Where the heavier nuclei go in HeH₅⁶⁺ as a piece of the body-centred cubic lattice

Sites 1–6 are fixed at (0,1,0), (1,0,1), (1,2,1), (2,1,0), (2,1,2) and (3,2,1), in units of 1.6/√3. Arrangement I has He on 1; II has He on 2; III has He on 3. The other sites hold protons. An electron in ℝ³ has H = −½Δ − Σ Zᵢ/rᵢ in atomic units, Zᵢ being the 6 charges and rᵢ its distances to them. How do I, II and III rank by the ground energy E, and by E + U with the nuclear repulsion U?

Bounds are rounded outwards (lower ones down, upper ones up). Differences and the percentage come from the printed bounds.

First, each one's point group, its repulsion, and the upper bound from an atomic orbital exp(−Zᵢrᵢ) on the best site:
I (C₁): U = 10/1.6 + 5/√(10.24/3) + 3/√(20.48/3) + 2/√(28.16/3) is in [10.757318, 10.757319]. Site 1 feels the potential 2/1.6 + 1/1.85 + 1/2.61 + 1/3.06 ≈ 2.50, and gives E ≤ −4.49.
II (C₁): U = 11/1.6 + 5/√(10.24/3) + 3/√(20.48/3) + 1/√(28.16/3) is in [11.055923, 11.055924]. Site 2 feels the potential 3/1.6 + 1/1.85 + 1/2.61 ≈ 2.80, and gives E ≤ −4.78.
III (C₁): U = 11/1.6 + 6/√(10.24/3) + 2/√(20.48/3) + 1/√(28.16/3) is in [11.214456, 11.214457]. Site 3 feels the potential 3/1.6 + 2/1.85 ≈ 2.96, and gives E ≤ −4.94.

By Lieb's monotonicity theorem, E can't fall if none of the 15 distances shrinks. No matching of equal nuclei does that for any two of I, II and III.

Write E = −k²/2. Relative to −½Δ + k²/2, each k/rᵢ has the eigenvalue 1/n on the nth shell of Sturmians (hydrogen orbitals with exponent k) about its site. Raising these to 1/(N+1) past shell N can only strengthen the attraction, and dropping them only weaken it, so finite matrices enclose E (Birman–Schwinger). The table has these enclosures, and how many of the 3 pairs they order.
N | I | II | III | by E | by E+U | time
2 | [−6.75, −3.14] | [−6.76, −3.28] | [−6.76, −3.35] | 0 | 0 | 40 ms
4 | [−5.05, −4.45] | [−5.22, −4.69] | [−5.30, −4.84] | 0 | 0 | 0.1 s
6 | [−4.84, −4.66] | [−5.06, −4.90] | [−5.18, −5.03] | 2 | 0 | 0.4 s
8 | [−4.791, −4.711] | [−5.020, −4.949] | [−5.141, −5.078] | 3 | 1 | 2.1 s

N = 8 leaves open I/II, II/III in E + U. The ground state is invariant under its point group, and the same shells give a floor ρ under the second invariant level. So an invariant Gaussian trial function with variance σ² has Temple's E ≥ ⟨H⟩ − σ²/(ρ − ⟨H⟩).
I: 678 functions (16 s) give E ≤ ⟨H⟩ ≤ −4.758419 and σ² ≤ 0.000112; with ρ = −4.04, E(I) ≥ −4.758419 − 0.000112/0.718419 ≥ −4.75858.
II: 678 functions (15 s) give E ≤ ⟨H⟩ ≤ −4.9921857 and σ² ≤ 9.52×10⁻⁵; with ρ = −3.97, E(II) ≥ −4.9921857 − 9.52×10⁻⁵/1.0221857 ≥ −4.992279.
III: 678 functions (15 s) give E ≤ ⟨H⟩ ≤ −5.1156838 and σ² ≤ 9.12×10⁻⁵; with ρ = −3.87, E(III) ≥ −5.1156838 − 9.12×10⁻⁵/1.2456838 ≥ −5.115758.

With the best bounds above, the differences in E are II − III in [0.12340, 0.12358] and I − II in [0.23360, 0.23386]. So III < II < I. The widest enclosure is 0.045% of the least difference between III and I, 0.3571038. The differences in E + U are II − I in [0.06474, 0.06501] and III − II in [0.03495, 0.03513]. So I < II < III.